Certified bond orders and spin densities of an acyclic C₁₁H₁₃ radical in the Hubbard model

The molecule is C₁₁H₁₃, with the SMILES [CH2]C(=C)C(=C)C=CC(=C)C=C. Its 11 carbons, numbered in that order, have one π orbital each, and the 10 bonds are 1–2–3, 4–5, 6–7–8–9, 10–11, 2–4, 4–6 and 8–10. The Hamiltonian is H = −t Σ hᵢⱼ + U Σ nᵢ↑nᵢ↓, where hᵢⱼ = Σσ (c†ᵢσ cⱼσ + h.c.) hops along a bond. Here t = 1 and U = 4, so energies are in units of t.

Consider the lowest state of this finite lattice model with 11 π electrons and total spin S = Sᶻ = 1/2, or the equal mixture if there are several. We bound its expectation values of 12 local operators X, such as h₁₀,₁₁, Sᶻ₁, n₁↑n₁↓ and S₁₀·S₁₁. A bond's order is ⟨hᵢⱼ⟩/2.

Bounds are rounded outwards (lower ones down, upper ones up). Ratios and percentages come from the printed numbers.

The Hückel levels are ±2.119, ±1.848, ±1.159, ±0.765, ±0.407 and 0, so 11 free electrons leave an open shell, with one in the orbital at 0. Atom by atom, the frontier orbital is (0.71, 0, −0.71, 0, 0, 0, 0, 0, 0, 0, 0) at 0. A Lanczos vector of spin 1/2 over 213,444 determinants shows that the lowest doublet has ⟨H⟩ ≤ −5.7181, against −4.6292 for the best determinant found, a correlation energy of 1.0889. So that doublet's ⟨X⟩ lies between the least and greatest values over all moments that obey its ceiling on ⟨H⟩, make ⟨A†B⟩ a positive semidefinite matrix, and have ⟨A†Z⟩ = 0 for Z = Σnᵢ − 11 and the total Sᶻ − 1/2 and S⁺. They are also invariant under particle–hole conjugation and the symmetry (1↔3). A and B run over 1, cᵢσ, nᵢ, nᵢ↑nᵢ↓, cᵢ↑cᵢ↓ and the spins Sᵢ and the families below, together with adjoints, spin-rotated images and i ↔ j.

level | added | moments | ⟨H⟩ ≥ | room under the ceiling | room/correlation energy | seconds for all X
1 | nᵢ↓cᵢ↑ on the 11 atoms | 524 | −6.5435 | 0.8254 | 76% | 8.1
2 | Sᶻᵢcⱼ↑ + S⁻ᵢcⱼ↓ on the 10 bonds | 974 | −6.0304 | 0.3123 | 29% | 29
3 | Sᶻᵢcₖ↑ + S⁻ᵢcₖ↓ on the 12 pairs i, k two bonds apart | 1847 | −5.8430 | 0.1249 | 11% | 150
4 | stationarity conditions, ⟨[H, A†B]⟩ = 0, true of any eigenstate, for A and B of the form cᵢ↑ or nᵢ↓cᵢ↑ | 1976 | −5.8416 | 0.1235 | 11% | 220

Each end of each interval on ⟨X⟩ has its own verified certificate.

X | free electrons | level 1 | level 2 | level 3 | level 4 | symmetry-averaged trial state
h₁₂ | 1.323 | [0.20, 1.42] | [0.51, 1.31] | [0.706, 1.211] | [0.786, 1.177] | 0.998
h₂₄ | 0.696 | [−0.36, 1.65] | [0.03, 1.34] | [0.233, 1.105] | [0.318, 1.003] | 0.605
h₄₅ | 1.641 | [−0.26, 1.91] | [0.33, 1.73] | [0.634, 1.566] | [0.726, 1.536] | 1.221
h₄₆ | 0.893 | [−0.31, 1.79] | [0.09, 1.49] | [0.328, 1.245] | [0.398, 1.171] | 0.699
h₁₀,₁₁ | 1.822 | [−0.18, 1.97] | [0.45, 1.83] | [0.819, 1.689] | [0.957, 1.675] | 1.325
h₁₀,₁₁ − h₂₄ | 1.126 | [−1.22, 1.92] | [−0.47, 1.48] | [−0.009, 1.238] | [0.177, 1.172] | 0.720
Sᶻ₁ | 0.250 | [−0.25, 0.36] | [−0.24, 0.35] | [−0.100, 0.344] | [−0.094, 0.339] | 0.309
Sᶻ₂ | 0.000 | [−0.25, 0.45] | [−0.24, 0.32] | [−0.226, 0.183] | [−0.219, 0.151] | −0.111
n₁↑n₁↓ | 0.188 | [0.001, 0.177] | [0.013, 0.126] | [0.026, 0.100] | [0.038, 0.094] | 0.057
n₂↑n₂↓ | 0.250 | [0.01, 0.35] | [0.041, 0.219] | [0.065, 0.180] | [0.083, 0.175] | 0.118
S₂·S₄ | −0.045 | [−0.71, 0.71] | [−0.49, 0.17] | [−0.337, 0.060] | [−0.329, 0.058] | −0.113
S₁₀·S₁₁ | −0.311 | [−0.75, 0.75] | [−0.71, −0.10] | [−0.665, −0.329] | [−0.618, −0.335] | −0.558

Level 1 proves that the interaction lowers ⟨n₁↑n₁↓⟩. Level 3 proves that the interaction lowers ⟨S₁₀·S₁₁⟩. Level 4 proves that bond 10–11 has a higher order than 2–4. No level proves that the spin density on atom 2 is negative, as in the trial state. Subtracting level 4's intervals of h₁₀,₁₁ and h₂₄ would give [−0.046, 1.357], 1.41 times as wide as bounding the difference itself. Stationarity narrows the intervals by 2% for Sᶻ₁ up to 24% for n₁↑n₁↓.

A worse trial state raises the ceiling. At level 3 the interval for h₂₄ then grows like this:

ceiling raised by | room | interval | width/√room
0 | 0.1249 | [0.233, 1.105] | 2.5
0.1 | 0.2249 | [0.094, 1.247] | 2.4
0.4 | 0.5249 | [−0.185, 1.516] | 2.3
2 | 2.1249 | [−1.022, 1.979] | 2.1

From the first row to the third, the width goes as the room to the power 0.47, near the ½ expected if the least energy at fixed ⟨X⟩ is quadratic in ⟨X⟩.